A Schur complement for the spin-1/2 XXZ model on a graph of seven sites and twelve bonds

The bonds ⟨ij⟩ are 1–2, 1–3, 2–3, 2–4, 2–5, 3–4, 3–5, 3–6, 3–7, 4–5, 4–7, 5–6. H = Σ J [Δ SᵢᶻSⱼᶻ − SᵢˣSⱼˣ − SᵢʸSⱼʸ], in the sector whose total Sᶻ is N below its maximum. Enclose the lowest eigenvalue E₀ for
  (a) N = 2; J = 4; Δ = 2
  (b) N = 2; J = 4; Δ = 1/2
  (c) N = 2; J = 8 on 1–3, 3–6, 3–7 and 4 elsewhere; Δ = 4

Bounds, including intermediate ones, are rounded outwards (lower ones down, upper ones up). Percentages come from the rounded numbers as printed.

(a) No off-diagonal element is positive, so by Perron–Frobenius some ground state is nonnegative and has every symmetry. Up to the site permutations (1 6 7)(2 5 4) and (1 6)(2 5), the amplitudes (with their weights) are ψ₁ on ↓↓↑↑↑↑↑ (3), ψ₂ on ↓↑↓↑↑↑↑ (3), ψ₃ on ↓↑↑↓↑↑↑ (6), ψ₄ on ↓↑↑↑↑↓↑ (3), ψ₅ on ↑↓↓↑↑↑↑ (3), ψ₆ on ↑↓↑↓↑↑↑ (3). The weight w counts the configurations that share an amplitude. H is symmetric for the squared norm Σ wψ², and ⟨H⟩ = Σ wψ(Hψ)/Σ wψ². On the amplitudes, H acts as
  (Hψ)₁ = 8ψ₁ − 2ψ₂ − 4ψ₃ − 2ψ₅
  (Hψ)₂ = −2ψ₁ − 4ψ₃ − 4ψ₄ − 2ψ₅
  (Hψ)₃ = −2ψ₁ − 2ψ₂ − 2ψ₃ − 2ψ₄ − 2ψ₅ − 2ψ₆
  (Hψ)₄ = −4ψ₂ − 4ψ₃ + 8ψ₄
  (Hψ)₅ = −2ψ₁ − 2ψ₂ − 4ψ₃ − 12ψ₅ − 4ψ₆
  (Hψ)₆ = −4ψ₃ − 4ψ₅ − 4ψ₆

Single out ψ₅, which has the lowest diagonal entry. Call its index a, and write Hₐₖ for the coefficient of ψₖ in (Hψ)ₐ. The block Q of the other amplitudes has no positive off-diagonal element. So for any positive vector u, it exceeds the diagonal matrix of the ratios dₖ = (Qu)ₖ/uₖ by a sum of squares. Eliminating those amplitudes then proves H ≥ E, if E is below every dₖ and Σₖ HₐₖHₖₐ/(dₖ − E) ≤ Hₐₐ − E. With u = (1, …, 1) the ratios are 2, −10, −10, 0, −8, and E = −16.15 passes:
  4/(2 + 16.15) + 4/(−10 + 16.15) + 8/(−10 + 16.15) + 16/(−8 + 16.15) ≤ 4.1348 ≤ −12 + 16.15 = 4.15.

With u = (5, 8, 9, 3, 14) the ratios are −12/5, −29/4, −26/3, −44/3, −46/7, and E = −15.68 passes:
  4/(−12/5 + 15.68) + 4/(−29/4 + 15.68) + 8/(−26/3 + 15.68) + 16/(−46/7 + 15.68) ≤ 3.6730 ≤ −12 + 15.68 = 3.68.

For an upper bound, ψ = (3, 5, 6, 2, 20, 9) has Hψ = (−50, −78, −90, −28, −316, −140) and ⟨H⟩ = (−450 − 1170 − 3240 − 168 − 18960 − 3780)/(27 + 75 + 216 + 12 + 1200 + 243) = −9256/591 ≤ −15.6615. Second-order perturbation theory, Hₐₐ − Σₖ HₐₖHₖₐ/(Hₖₖ − Hₐₐ), gives −12 − 1/5 − 1/3 − 4/5 − 2 ≈ −15.333, provably too high.

Hence −15.68 ≤ E₀ ≤ −15.6615, a gap of 0.24% of the trial energy's depth below the best unsymmetrized configuration (at −8). Numerically (uncertified) E₀ ≈ −15.6688, so the lower bound has 61% of the slack.

(b) Now
  (Hψ)₁ = 2ψ₁ − 2ψ₂ − 4ψ₃ − 2ψ₅
  (Hψ)₂ = −2ψ₁ − 4ψ₃ − 4ψ₄ − 2ψ₅
  (Hψ)₃ = −2ψ₁ − 2ψ₂ − 2ψ₃ − 2ψ₄ − 2ψ₅ − 2ψ₆
  (Hψ)₄ = −4ψ₂ − 4ψ₃ + 2ψ₄
  (Hψ)₅ = −2ψ₁ − 2ψ₂ − 4ψ₃ − 6ψ₅ − 4ψ₆
  (Hψ)₆ = −4ψ₃ − 4ψ₅ − 4ψ₆

Single out ψ₅. With u = (1, …, 1) the ratios are −4, −10, −10, −6, −8, and E = −13.3 passes:
  4/(−4 + 13.3) + 4/(−10 + 13.3) + 8/(−10 + 13.3) + 16/(−8 + 13.3) ≤ 7.0854 ≤ −6 + 13.3 = 7.3.

With u = (2, 3, 3, 2, 4) the ratios are −7, −8, −28/3, −10, −7, and E = −12.72 passes:
  4/(−7 + 12.72) + 4/(−8 + 12.72) + 8/(−28/3 + 12.72) + 16/(−7 + 12.72) ≤ 6.7062 ≤ −6 + 12.72 = 6.72.

For an upper bound, ψ = (4, 5, 6, 3, 11, 8) has Hψ = (−48, −66, −74, −38, −140, −100) and ⟨H⟩ = (−576 − 990 − 2664 − 342 − 4620 − 2400)/(48 + 75 + 216 + 27 + 363 + 192) = −3864/307 ≤ −12.5863. Second-order perturbation theory gives −6 − 1/2 − 2/3 − 2 − 8 ≈ −17.167, provably too low.

Hence −12.72 ≤ E₀ ≤ −12.5863, a gap of 1.3% of the trial energy's depth below the best unsymmetrized configuration (at −2). Numerically E₀ ≈ −12.5916, so the lower bound has 96% of the slack.

(c) Now
  (Hψ)₁ = 20ψ₁ − 2ψ₂ − 4ψ₃ − 4ψ₅
  (Hψ)₂ = −2ψ₁ − 4ψ₂ − 4ψ₃ − 8ψ₄ − 2ψ₅
  (Hψ)₃ = −2ψ₁ − 2ψ₂ + 2ψ₃ − 2ψ₄ − 4ψ₅ − 2ψ₆
  (Hψ)₄ = −8ψ₂ − 4ψ₃ + 12ψ₄
  (Hψ)₅ = −4ψ₁ − 2ψ₂ − 8ψ₃ − 32ψ₅ − 4ψ₆
  (Hψ)₆ = −4ψ₃ − 4ψ₅ + 8ψ₆

Single out ψ₅. With u = (1, …, 1) the ratios are 14, −18, −6, 0, 4, and E = −34.14 passes:
  16/(14 + 34.14) + 4/(−18 + 34.14) + 32/(−6 + 34.14) + 16/(4 + 34.14) ≤ 2.1369 ≤ −32 + 34.14 = 2.14.

With u = (4, 4, 5, 2, 4) the ratios are 13, −15, −18/5, −14, 3, and E = −34.04 passes:
  16/(13 + 34.04) + 4/(−15 + 34.04) + 32/(−18/5 + 34.04) + 16/(3 + 34.04) ≤ 2.0335 ≤ −32 + 34.04 = 2.04.

For an upper bound, ψ = (3, 3, 4, 1, 30, 3) has Hψ = (−82, −102, −132, −28, −1022, −112) and ⟨H⟩ = (−738 − 918 − 3168 − 84 − 91980 − 1008)/(27 + 27 + 96 + 3 + 2700 + 27) = −4079/120 ≤ −33.9916. Second-order perturbation theory gives −32 − 4/13 − 1/7 − 16/17 − 2/5 ≈ −33.792, provably too high.

Hence −34.04 ≤ E₀ ≤ −33.9916, a gap of 0.81% of the trial energy's depth below the best unsymmetrized configuration (at −28). Numerically E₀ ≈ −34.0041, so the lower bound has 74% of the slack.